Weighted cluster bounds for the t–Jz model on a two-dimensional net with triangles, hexagons and three sites per cell at n = 8/9

Spin-½ electrons move on an infinite two-dimensional lattice with sites A, B and C in each cell, and the operators c are projected so that no site is doubly occupied. Each cell's bonds, with the far end's cell offset in brackets, are of three types:
  α: A–B, B–A(1,1)
  β: A–C, B–C(1,0)
  γ: A–A(1,1), B–B(1,1)
Coordination numbers are 5 for A and B, and 2 for C.

  H = Σ_bonds [−t T_ij + Jz(Sᶻ_i Sᶻ_j − (1/4) n_i n_j)],

with T_ij = Σ_σ (c†_iσ c_jσ + h.c.), n_i = n_i↑ + n_i↓ and S_i the spin at i. Here t = 1 and Jz = 0.2. There are n = 8/9 electrons per site, or 8/3 per cell, with any magnetization, and e is the ground-state energy per site. How well do clusters of 2 to 10 sites bound e from below?

Bounds are rounded outwards (lower ones down, upper ones up), and levels are rounded down unless marked “about”; a tiny safety margin can shift even round values. Unless stated otherwise, gaps and percentages come from the printed numbers.

Single bonds. Sharing each site's terms equally among its bonds writes H − μ Σ n_i, with μ = 4.5, as a sum of two-site operators h.
  α, 2 per cell (1 = A, 2 = B): h = −T_12 + 0.2 Sᶻ_1 Sᶻ_2 − 0.05 n_1 n_2 − 0.9(n_1 + n_2). With N = 0 to 2 electrons the lowest levels are 0, −1.9 and −1.9.
  β, 2 per cell (1 = A, 2 = C): h = −T_12 + 0.2 Sᶻ_1 Sᶻ_2 − 0.05 n_1 n_2 − 0.9 n_1 − 2.25 n_2. The levels are 0, −1.575 − 0.025√2329 ≥ −2.7815 and −3.25.
  γ, 2 per cell (1 = A, 2 = A): the same h as α.
A cell has ⟨Σ n_i⟩ = 8/3, so e ≥ [2 × (−1.9) + 2 × (−3.25) + 2 × (−1.9) + 4.5 × 8/3]/3 = −0.7000.

Upper bounds come from trial states. Uncorrelated sites, filled at random, have energy −32/405. A Fermi sea with one fixed spin direction on each site (a net spin of 0.44 per site) gives e ≤ −0.3752. Separate strips holding 11/12 of the bonds, in matrix-product states of bond dimension 120, give e ≤ −0.4558. A gap is the distance from a lower bound to −0.4558, relative to the energy −32/405 + 0.4558 ≈ 0.3768 gained over the uncorrelated sites.

Anderson's clusters. Averaging a ground state over the lattice's symmetries keeps its energy and gives equivalent terms equal means. The equivalent sites are A ~ B. So if a cluster operator h has the same total coefficient, for each type of term, as one cell of H − μ Σ n_i, then 3e − (8/3)μ = ⟨h⟩, which is at least the lowest level λ of h over all sectors of particle number and Sᶻ. Each bound has its own best μ, and a cluster's means refer to a mixture of the lowest states of h with the right density. Several clusters (I, II, …) may share h, and then their λ add. In equal sharing, each of them counts once for every symmetric copy that it has per cell. The table gives the lower bound on e when each total is shared equally, and when the shares are optimized. Sites are named by position, so B10 is site B of cell (1,0).
row | sites | shape | bonds | largest sector | equal weights | optimized | gap | seconds
(a) | A00 B00 A11; A00 B00 C00 | triangle; path | 2α 1γ; 1α 1β | 6 | −0.9079 | −0.6238 | 45% | 0.1
(b) | A00 B00 A11; B00 A10 C10 | triangle; path | 2α 1γ; 2β | 6 | −0.7342 | −0.6238 | 45% | 0.1
(c) | A00 B00 C10 A11 | triangle, one dangling site | 2α 1β 1γ | 12 | −0.6148 | −0.6148 | 42% | <0.1
(d) | A00 B00 C10 A11 B11 | two triangles, one dangling site | 3α 1β 2γ | 30 | −0.5992 | −0.5623 | 28% | 0.3
(e) | A00 B00 B01 A11 C11 | triangle, two dangling sites | 2α 2β 1γ | 30 | −0.7366 | −0.6121 | 41% | 0.2
(f) | A00 B00 A11 B11 C11 A22 | three triangles, one dangling site | 4α 1β 3γ | 90 | −0.6159 | −0.5471 | 24% | 0.3
(g) | A00 B00 A11 B11 C11 A22 B22 | four triangles, one dangling site | 5α 1β 4γ | 210 | −0.6148 | −0.5396 | 22% | 1
(h) | A00 B00 B01 A11 B11 C11 A22 | three triangles, two dangling sites | 4α 2β 3γ | 210 | −0.6236 | −0.5433 | 23% | 0.7
(i) | A00 B00 A11 B11 C21 A22 B22 A33 | five triangles, one dangling site | 6α 1β 5γ | 560 | −0.6174 | −0.5324 | 20% | 2
(j) | A00 B00 A11 B11 C11 C21 A22 B22 | four triangles, two dangling sites | 5α 2β 4γ | 560 | −0.5856 | −0.5357 | 21% | 1
(k) | A00 B00 A11 B11 C21 A22 B22 A33 B33 | six triangles, one dangling site | 7α 1β 6γ | 1680 | −0.6320 | −0.5251 | 18% | 9
(l) | A00 B00 B01 A11 B11 C11 C21 A22 B22 | four triangles, three dangling sites | 5α 3β 4γ | 1680 | −0.5945 | −0.5262 | 19% | 15
(m) | A00 B00 A11 B11 A22 B22 C22 A33 B33 A44 | seven triangles, one dangling site | 8α 1β 7γ | 4200 | −0.6444 | −0.5207 | 17% | 21
(n) | A00 B00 A11 B11 C11 C21 A22 B22 C22 A33 | five triangles, three dangling sites | 6α 3β 5γ | 4200 | −0.5703 | −0.5232 | 18% | 19
With equal weights (e), (f), (g), (h), (i), (k), (l) and (m) each lose to some smaller cluster. Optimized, (d) with 5 sites beats every equal-weight row.

Number the sites as listed, from 1. Row (a) has bonds α 12 23, γ 13 in I and α 12, β 13 in II. Its optimized weights, at μ = 4.11, round to
  h on I = −0.74(T_12 + T_23)/2 − 2 T_13 + 0.4(Sᶻ_1 Sᶻ_2 + Sᶻ_2 Sᶻ_3)/2 + 0.4 Sᶻ_1 Sᶻ_3 − 0.32(n_1 n_2 + n_2 n_3)/2 − 0.1 n_1 n_3 − 4.12(n_1 + n_3)/2 − 0.42 n_2.
  h on II = −1.26 T_12 − 2 T_13 + 0.4 Sᶻ_1 Sᶻ_3 + 0.22 n_1 n_2 − 0.1 n_1 n_3 − 2.2 n_1 − 1.48 n_2 − 4.11 n_3.
With 0, 1, 2, … electrons the lowest levels are about 0.00, −4.13, −5.060, −5.060 on I; 0.00, −5.49, −7.774, −7.770 on II. The proved minima give e ≥ [−5.0601 − 7.7737 + 4.11 × 8/3]/3 = −0.6246. A separate certificate, not shown, has less rounded coefficients, and its own minima over all particle numbers give −0.6238.

Row (d) has bonds α 12 24 45, β 23, γ 14 25. Its optimized weights, at μ = 3.56, round to
  h = −0.82 T_12 − 0.42 T_24 − 0.76 T_45 − 2 T_23 − 0.97 T_14 − 1.03 T_25 + 0.08 Sᶻ_1 Sᶻ_2 + 0.2 Sᶻ_2 Sᶻ_4 + 0.12 Sᶻ_4 Sᶻ_5 + 0.4 Sᶻ_2 Sᶻ_3 + 0.18 Sᶻ_1 Sᶻ_4 + 0.22 Sᶻ_2 Sᶻ_5 − 0.22 n_1 n_2 − 0.21 n_2 n_4 + 0.33 n_4 n_5 − 0.1 n_2 n_3 + 0.06 n_1 n_4 − 0.16 n_2 n_5 − 1.32 n_1 − 2.19 n_2 − 1.96 n_4 − 1.65 n_5 − 3.56 n_3.
The levels are about 0.00, −5.26, −8.59, −10.58, −11.180, −11.180. The proved minimum gives e ≥ [−11.1803 + 3.56 × 8/3]/3 ≥ −0.5624. Keeping more decimals of the minimum gives −0.5623.

Row (f) has bonds α 12 23 34 46, β 35, γ 13 24 36. Its optimized weights, at μ = 3.42, round to
  h = −0.95(T_12 + T_46)/2 − 1.05(T_23 + T_34)/2 − 2 T_35 − 1.1(T_13 + T_36)/2 − 0.9 T_24 + 0.4(Sᶻ_2 Sᶻ_3 + Sᶻ_3 Sᶻ_4)/2 + 0.4 Sᶻ_3 Sᶻ_5 + 0.14(Sᶻ_1 Sᶻ_3 + Sᶻ_3 Sᶻ_6)/2 + 0.26 Sᶻ_2 Sᶻ_4 + 0.5(n_1 n_2 + n_4 n_6)/2 − 0.6(n_2 n_3 + n_3 n_4)/2 − 0.1 n_3 n_5 − 0.12(n_1 n_3 + n_3 n_6)/2 + 0.02 n_2 n_4 − 1.93(n_1 + n_6)/2 − 2.99(n_2 + n_4)/2 − 1.92 n_3 − 3.42 n_5.
The levels are about 0.00, −4.96, −7.84, −9.57, −10.38, −10.763, −10.760. The proved minimum gives e ≥ [−10.7627 + 3.42 × 8/3]/3 ≥ −0.5476. A separate certificate with less rounded coefficients gives −0.5471.

Row (j) has bonds α 12 23 34 47 78, β 35 46, γ 13 24 37 48. In its certificate, at μ = 3.09, h is the sum over rows of the coefficient times the average of the operators.
operators | equal share | mean at equal shares (uncertified) | optimized coefficient, rounded
T_ij on α bonds, total −2:
  T_12, T_78 | 2/5 | 0.08 | −0.61
  T_23, T_47 | 2/5 | 0.25 | −0.85
  T_34 | 1/5 | 0.51 | −0.54
T_ij on γ bonds, total −2:
  T_13, T_48 | 1/2 | 0.22 | −0.87
  T_24, T_37 | 1/2 | 0.25 | −1.13
Sᶻ_i Sᶻ_j on α bonds, total 0.4:
  Sᶻ_1 Sᶻ_2, Sᶻ_7 Sᶻ_8 | 2/5 | −0.19 | −0.01
  Sᶻ_2 Sᶻ_3, Sᶻ_4 Sᶻ_7 | 2/5 | −0.07 | 0.05
  Sᶻ_3 Sᶻ_4 | 1/5 | −0.06 | 0.36
n_i n_j on α bonds, total −0.1:
  n_1 n_2, n_7 n_8 | 2/5 | 0.86 | 0.76
  n_2 n_3, n_4 n_7 | 2/5 | 0.65 | −0.34
  n_3 n_4 | 1/5 | 0.47 | −0.52
Sᶻ_i Sᶻ_j on γ bonds, total 0.4:
  Sᶻ_1 Sᶻ_3, Sᶻ_4 Sᶻ_8 | 1/2 | 0.04 | 0.01
  Sᶻ_2 Sᶻ_4, Sᶻ_3 Sᶻ_7 | 1/2 | −0.08 | 0.39
n_i n_j on γ bonds, total −0.1:
  n_1 n_3, n_4 n_8 | 1/2 | 0.68 | 0.05
  n_2 n_4, n_3 n_7 | 1/2 | 0.65 | −0.15
n_i on A and B, total −6.18:
  n_1, n_8 | 1/3 | 0.95 | −1.67
  n_2, n_7 | 1/3 | 0.91 | −2.15
  n_3, n_4 | 1/3 | 0.73 | −2.36
The terms that leave no choice add −2(T_35 + T_46)/2 + 0.4(Sᶻ_3 Sᶻ_5 + Sᶻ_4 Sᶻ_6)/2 − 0.1(n_3 n_5 + n_4 n_6)/2 − 3.09(n_5 + n_6)/2.
The levels are about 0.00, −3.04, −5.58, −7.18, −8.45, −9.28, −9.77, −9.848, −9.845. The proved minimum gives e ≥ [−9.8482 + 3.09 × 8/3]/3 ≥ −0.5361. A separate certificate with less rounded coefficients gives −0.5357. Equal weights let ⟨T_34⟩ exceed ⟨T_12⟩ by 0.43, and the optimum brings both to about 0.23.

Reweighting (j) gains 0.0499, or 38% of its gap at equal weights. By the unrounded bounds of separate runs, reweighting only n_i n_j gives 88% of that gain, only n_i gives 88%, only T_ij gives 49% and only Sᶻ_i Sᶻ_j gives 11%. Reweighting all but n_i n_j gives over 99%, all but n_i gives over 99%, all but T_ij gives 96% and all but Sᶻ_i Sᶻ_j gives 98%.

The gap 0.0799 of (j) splits among the terms of H by the difference of their uncertified means:
term | coefficient per site | mean in the bound | in the best trial state | part of the gap
T_ij on α bonds | −2/3 | 0.234 | 0.224 | 0.007
T_ij on β bonds | −2/3 | 0.159 | 0.092 | 0.045
T_ij on γ bonds | −2/3 | 0.247 | 0.208 | 0.026
Sᶻ_i Sᶻ_j on β bonds | 2/15 | −0.130 | −0.120 | 0.001
Five smaller terms, not listed, make up 0.001.

Result: −0.5207 ≤ e ≤ −0.4558, a gap of 17%. The lower bound comes from row (m), by a separate certificate that is not shown. The best mean-field energy found, −0.3752, is too high by 0.0806 to 0.1455.